A spin-4 Bose gas with collision energies 9, 8, 0, 6, 2: bounds for all particle numbers

N bosons of spin f = 4 share one spatial mode, so each has 9 states. With n_F the number of pairs of total spin F = 0, 2, 4, 6, 8,
H = 9 n₀ + 8 n₂ + 6 n₆ + 2 n₈.
Bound the ground-state energy E_N for every N, and the energy per pair e = lim 2E_N/N².

Bounds are rounded outwards (lower ones down, upper ones up). Gaps and percentages come from the printed numbers.

The energy per pair is linear in the fractions x_F of pairs with each F, and any condensate bounds it from above. In one Zeeman state the x_F are squared Clebsch–Gordan coefficients, and the energies are about 2 for |4⟩, 3.867 for |3⟩, 2.389 for |2⟩, 3.788 for |1⟩ and 4.128 for |0⟩. The lowest has x = (0, 0, 0, 0, 1). Among all superpositions of two Zeeman states, the following have the two lowest interior minima. The state √p |3⟩ + √(1 − p) |1⟩ has (58/15) p² + (1034/273) (1 − p)² + (1564/715) p(1 − p), which is at most 2.461 at p = 0.493. The state √p |3⟩ + √(1 − p) |0⟩ has at most (58/15) p² + 4.1280 (1 − p)² + (2000/429) p(1 − p), which is at most 3.160 at p = 0.539. A search over all 9 amplitudes finds nothing below the best of these, so e ≤ 2.000, with x ≈ (0, 0, 0, 0, 1.000).

For k = 1, …, 8, the rank-k multipole's square, N + 2 Σ R_k(F) n_F with the 6j symbol R_k(F) = 9{4 4 F; 4 4 k}, isn't negative. So G_k = Σ R_k(F) x_F ≥ −1/(N − 1), which tends to 0. Minimizing over the x_F under such conditions bounds e from below. Start from e ≥ 0 at x₄ = 1, and each time impose the violated one that gains most.
1. G₅ = (−572 x₀ + 247 x₂ − 166 x₄ + 241 x₆ + 16 x₈)/572 is −0.290 there. Imposing G₅ ≥ 0 gives e ≥ 1.824, at x₄ = 8/91 and x₈ = 83/91. In its place, G₄ (which was −0.23) would give 1.408, G₁ (which was −0.50) would give 0.769 and G₂ (which was −0.15) would give 0.453.
All 8 now hold. As Σ x_F = 1,
9 x₀ + 8 x₂ + 6 x₆ + 2 x₈ = 166/91 + (44/7) G₅ + (175/13) x₀ + (45/13) x₂ + (139/91) x₆,
so for every N, (166/91) N(N − 1) − (44/7) N ≤ 2E_N ≤ 2 N(N − 1).

Unrounded, the best condensate has G₁ ≈ 0.80, G₂ ≈ 0.51, G₃ ≈ 0.25, G₄ ≈ 0.098, G₅ ≈ 0.028, G₆ ≈ 0.0056, G₇ ≈ 0.00070, G₈ ≈ 4.1×10⁻⁵. Its excess of 0.176 over 1.824 comes from the certificate's terms (multiplier times value in the unrounded state), led by (44/7)·0.0280 for G₅ (100%).

Any q of the bosons have at least the q-particle ground energy, so that energy per pair also bounds e. It can be taken for the plain H, or after subtracting the best multiples of the G_k.
q | levels | e ≥, plain | e ≥, with G_k | gap | time
2 | 5 | 0.000 | 1.824 | 11% | <1 ms
3 | 13 | 0.000 | 1.824 | 11% | 30 ms
4 | 33 | 1.197 | 1.868 | 8.4% | 90 ms
6 | 151 | 1.438 | 1.888 | 7.1% | 0.1 s
8 | 526 | 1.793 | 1.940 | 3.8% | 0.4 s
Gaps are shares of 161/45 − 2.000, the gain over the mean pair energy. So 1.940 ≤ e ≤ 2.000, with the lower bound from the row q = 8, whose own certificate isn't printed.

At finite N, the bounds on E_N are:
N | ≥ (same certificate) | ≥ (linear program at this N) | ≤ (diagonalization) | ≤ (condensate)
6 | 8.5 | 8.5 | 21.6 | 30.0
8 | 25.9 | 25.9 | 50.3 | 56.0
9 | 37.3 | 37.3 | 64.7 | 72.0
12 | 82.6 | 82.6 | 129.1 | 132.0
16 | 168.6 | 168.6 | 240.0 | 240.0